Anisotropic two-mode Rabi model: bounds on ⟨σz⟩

A doublet (σz = ±1, σ₊ = σ₋† = |↑⟩⟨↓|) couples to untruncated oscillators a and b. In units of a's quantum,
H = a†a + 1.25b†b + 0.1σz + 0.25(abσ₊ + a†b†σ₋) + 0.6(a†b†σ₊ + abσ₋).
Enclose ⟨σz⟩ in the lowest of the states that H connects to |0,1,↓⟩ (no quanta in a, one in b).

Bounds are rounded outwards (lower ones down, upper ones up), and pivots are rounded down. Widths come from the printed numbers.

abσ₊ annihilates |0,1,↓⟩, and a†b†σ₊ and a†b†σ₋ alternately generate |0,1,↓⟩, |1,2,↑⟩, |2,3,↓⟩, |3,4,↑⟩, |4,5,↓⟩, …. In this chain d(n) = ⟨n|H|n⟩ and β(n) = ⟨n−1|H|n⟩², counting sites from 0.
|2j,2j+1,↓⟩: d(2j) = 2j + 1.25(2j+1) − 0.1 = 4.5j + 1.15, β(2j) = 0.0625(2j+1)(2j).
|2j+1,2j+2,↑⟩: d(2j+1) = (2j+1) + 1.25(2j+2) + 0.1 = 4.5j + 3.6, β(2j+1) = 0.36(2j+2)(2j+1).
Thus d = 1.15, 3.6, 5.65, 8.1, 10.15, 12.6, 14.65, 17.1, … and β = 0, 0.72, 0.375, 4.32, 1.25, 10.8, 2.625, 20.16, ….

The lowest state is a trial state for H + εσz, whose lowest level therefore obeys E(ε) ≤ E(0) + ε⟨σz⟩. So E(0) is needed from above, and E(±ε) from below. The state ψ = (100, −32, 5, −1) has Σψ² = 11050 and Σdψ² = 11500 + 3686.4 + 141.25 + 8.1 = 15335.75, and the links subtract 2(3200√0.72 + 160√0.375 + 5√4.32) ≥ 5647.3, so ⟨H⟩ ≤ (15335.75 − 5647.3)/11050 ≤ 0.8768. Its own value of σz, (−10000 + 1024 − 25 + 1)/11050 ≈ −0.814, is no bound.

For ε = 0.05, d(2j) = 4.5j + 1.1 and d(2j+1) = 4.5j + 3.65. For any weight q > 0, a link can lower the energy by at most qψ(n)² + (β/q)ψ(n−1)², by a completed square. So H ≥ diag R, with R(n) = d(n) − q(n) − β(n+1)/q(n+1) and q(0) = 0. The weights q(2j) = 1.25(2j+1) and q(2j+1) = 1.25(2j+2) give, for n ≥ 1,
R(2j) = 4.5j + 1.1 − 1.25(2j+1) − 0.288(2j+1) = 1.424j − 0.438,
R(2j+1) = 4.5j + 3.65 − 1.25(2j+2) − 0.05(2j+2) = 1.9j + 1.05.
Beyond site 3, R(n) ≥ R(4) = 2.41 ≥ x = 0.8355, so there the pivots of H − x, eliminated inwards by p(n) = d(n) − x − β(n+1)/p(n+1), are at least q(n). From q(4) = 6.25, rounding down:
p(3): 7.3145 − 1.25/6.25 → 7.1145
p(2): 4.7645 − 4.32/7.1145 → 4.1572
p(1): 2.8145 − 0.375/4.1572 → 2.7242
p(0): 0.2645 − 0.72/2.7242 → 0.0002
All are positive, so E(0.05) ≥ 0.8355.

For ε = −0.05, d(2j) = 4.5j + 1.2 and d(2j+1) = 4.5j + 3.55. The same q gives R(2j) = 1.424j − 0.338 and R(2j+1) = 1.9j + 0.95. Beyond site 3, R(n) ≥ R(4) = 2.51 ≥ x = 0.9167, and from q(4) = 6.25:
p(3): 7.1333 − 1.25/6.25 → 6.9333
p(2): 4.7833 − 4.32/6.9333 → 4.1602
p(1): 2.6333 − 0.375/4.1602 → 2.5431
p(0): 0.2833 − 0.72/2.5431 → 0.0001
So E(−0.05) ≥ 0.9167.

Hence ⟨σz⟩ ≥ (0.8355 − 0.8768)/0.05 = −0.826 and ⟨σz⟩ ≤ (0.8768 − 0.9167)/0.05 = −0.798. With more digits in the energies:
last site kept | ε | lower | upper | width/range of σz
1 | ±0.1 | −0.92 | −0.70 | 0.11
1 | ±0.01 | −1.73 | 0.11 | 0.92
1 | ±0.001 | −10.0 | 8.4 | 9.2
3 | ±0.1 | −0.824 | −0.799 | 0.013
3 | ±0.01 | −0.8166 | −0.8072 | 0.0047
3 | ±0.001 | −0.847 | −0.777 | 0.035
7 | ±0.1 | −0.824 | −0.799 | 0.013
7 | ±0.01 | −0.8132 | −0.8107 | 0.0013
7 | ±0.001 | −0.81206 | −0.81182 | 1.2e-4

The curvature −E″(0) ≈ 0.23 adds about 0.23|ε| to the width at small ε, while errors in the energies are divided by |ε|. From the row with last site 7 and ε = ±0.001, −0.81206 ≤ ⟨σz⟩ ≤ −0.81182.